Moment hierarchy for a compass-type model on the rhombus-decorated simple cubic lattice, K = (1, 1)

Spins 1/2 with Pauli matrices σ = (X, Y, Z) sit on the infinite simple cubic lattice with every bond replaced by two paths of two bonds. Its 3D cell has seven sites (A, B1 to B6), and B1(0,1,0) is B1 shifted by (0,1,0) cells. Each cell's twelve bonds form two symmetry classes:
class 1, K₁ = 1: x-bonds A–B1, A–B4, A–B6; z-bonds A–B2, A–B3, A–B5 (making six-arm stars)
class 2, K₂ = 1: y-bonds A–B1(0,1,0), A–B2(0,0,−1), A–B3(0,1,0), A–B4(−1,0,0), A–B5(−1,0,0), A–B6(0,0,−1) (making six-arm stars)
H = Σ K σᵞᵢσᵞⱼ counts each bond once. Here γ is the bond's own axis. Bound the ground-state energy per site, e.

Bounds and proved ranges are rounded outwards (lower ends down, upper ends up). Gaps and percentages come from the printed numbers.

Let k₁, k₂ be the means of ⟨σᵞσᵞ⟩ over each class. Then e = (6/7)k₁ + (6/7)k₂. A symmetry that permutes the bonds' axes permutes X, Y and Z with them, by a rotation that includes time reversal if the permutation is odd. Squares give a first bound. Products are symmetrized, so that anticommuting strings cancel, and a string outside H is bounded by ±1.
Call A site 0 and B1, B4, B6, B2, B3, B5, B1(0,1,0), B2(0,0,−1), B3(0,1,0), B4(−1,0,0), B5(−1,0,0), B6(0,0,−1) sites 1 to 12, with T₁ = X₀X₁+X₀X₂+X₀X₃+Z₀Z₄+Z₀Z₅+Z₀Z₆ and T₂ = Y₀Y₇+Y₀Y₈+Y₀Y₉+Y₀Y₁₀+Y₀Y₁₁+Y₀Y₁₂. For V = 7.3 + T₁ + T₂,
  0 ≤ V² = 53.29 + 14.6 T₁ + 14.6 T₂ + T₁² + 2T₁T₂ + T₂².
On average T₁ = 6k₁, T₂ = 6k₂, T₁² ≤ 18, T₁T₂ = 0 and T₂² ≤ 36, so 87.6 k₁ + 87.6 k₂ ≥ −107.29.
Multiplying by 0.009785 gives e ≥ −1.04984 + R, with the remainder R = −0.00003 k₁ − 0.00003 k₂ (rounded away from zero). Since k₁ ≤ 1 and k₂ ≤ 1, R ≥ −0.00006. So e ≥ −1.0499.

Any state bounds e from above. These repeat a unit along the given cell vectors, perhaps with commuting or disjoint gates on top, so that interval arithmetic can evaluate them on the infinite lattice.
optimized unit | repeated by | e ≤
seven unentangled spins | (1,0,0) (0,1,0) (0,0,1) | −0.8571
seven spins with 12 commuting gates exp(−iθSᶻSᶻ), one a bond, in local axes | (1,0,0) (0,1,0) (0,0,1) | −0.9169
one 14-site cluster | (1,1,0) (1,0,1) (0,1,1) | −0.8991
one 14-site cluster joined by two 4-site gates | (1,1,0) (1,0,1) (0,1,1) | −0.9126

The matrix ⟨P†Q⟩ over any list of operators is positive semidefinite in every state. A ground state averaged over symmetries keeps its energy, so entries can be equated under translations and 12 point operations, and many vanish or coincide by spin symmetries and time reversal. Optimizing over the remaining entries, or moments, is a semidefinite program, whose dual certificate is verified in interval arithmetic. Lists are centred on A and B1, with 1 included, and reach is the sum of an operator's sites' distances from the centre, in bonds. For example, with A, B1, B2, B1(0,1,0) as sites 0 to 3, the matrix's real part includes
P \ Q | X₀ | X₁ | iY₀Z₂ | iZ₀Y₃
X₀ | 1 | k₁ | −k₁ | k₂
X₁ | k₁ | 1 | 0 | 0
iY₀Z₂ | −k₁ | 0 | 1 | 0
iZ₀Y₃ | k₂ | 0 | 0 | 1

rung | operators added (how many at each centre) | moments | e ≥ | relative gap to −0.9169 | uncertified k₁, k₂ | seconds
1 | X, Y, Z to reach 1 (39+9); H's own bond strings to reach 1 (12+2) | 6 | −1.0498 | 14% | −0.41, −0.82 | <0.1
2 | X, Y, Z to reach 5 (759+456); H's own bond strings to reach 7 (144+144) | 461 | −1.0498 | 14% | −0.41, −0.82 | 0.7
3 | other Pauli strings on bonds to reach 9 (2400+1824) | 474 | −0.9624 | 5.0% | −0.30, −0.82 | 0.8
4 | products of spins two steps apart to reach 2 (648+198) | 963 | −0.9287 | 1.3% | −0.19, −0.90 | 2
5 | three-spin products to reach 4 (2268+648) | 1189 | −0.9245 | 0.83% | −0.18, −0.90 | 5
6 | products of spins two steps apart to reach 6 (4860+3114); three-spin products to reach 5 (2268+3618) | 4348 | −0.9228 | 0.64% | −0.17, −0.91 | 40
Three-spin products live on connected triples.

Starting from rung 5's −0.9245, each group of operators is either dropped or extended by one shell, and the extensions' gains were used to choose rung 6:
operators | e ≥ if dropped | next reach (how many) | moments | e ≥ if extended
X, Y, Z | −0.9247 | not run | – | –
H's own bond strings | −0.9248 | 9 (300+228) | 1953 | −0.9245
other Pauli strings on bonds | −0.9246 | not run | – | –
products of spins two steps apart | −0.9273 | 4 (1728+1278) | 1756 | −0.9230
three-spin products | −0.9287 | 5 (2268+3618) | 2695 | −0.9233
Dropping three-spin products costs most, 0.0042 or 55% of that rung's gap. Of the extensions that were run, that of products of spins two steps apart gains most, 0.0015 or 20% of that rung's gap. Adding other Pauli strings on bonds gained 0.0874 at first, but only 0.0001 of that is lost by dropping them now.

Rung 6 raises the −1.0499 worked out above to −0.9228, with a separate certificate that isn't printed. So −0.9228 ≤ e ≤ −0.9169, which is 0.0598 to 0.0657 below the unentangled state's −0.8571. Diagonalizing 14 sites with periods (1,1,0) (1,0,1) (0,1,1) gives an uncertified −0.9223. Minimizing and maximizing a mean under rung 5 and e ≤ −0.9169 bounds it too.
symmetry-averaged mean | rung 6, uncertified | best trial state | proved range
k₁ | −0.166 | −0.136 | −0.250 to −0.110
k₂ | −0.910 | −0.933 | −0.959 to −0.820

At other values of K₂, rung 5 and a state with commuting gates, its repeating unit and angles chosen afresh for each row, give these bounds, beside the rung's uncertified means:
K₂ | e ≥ | e ≤ | relative gap | k₁ | k₂
0.25 | −0.6121 | −0.6115 | 0.098% | −0.70 | −0.06
0.5 | −0.6366 | −0.6280 | 1.4% | −0.64 | −0.21
0.75 | −0.7428 | −0.7211 | 3.0% | −0.30 | −0.76
1.25 | −1.1233 | −1.1196 | 0.33% | −0.13 | −0.95
1.5 | −1.3281 | −1.3260 | 0.16% | −0.10 | −0.96
2 | −1.7455 | −1.7447 | 0.046% | −0.07 | −0.98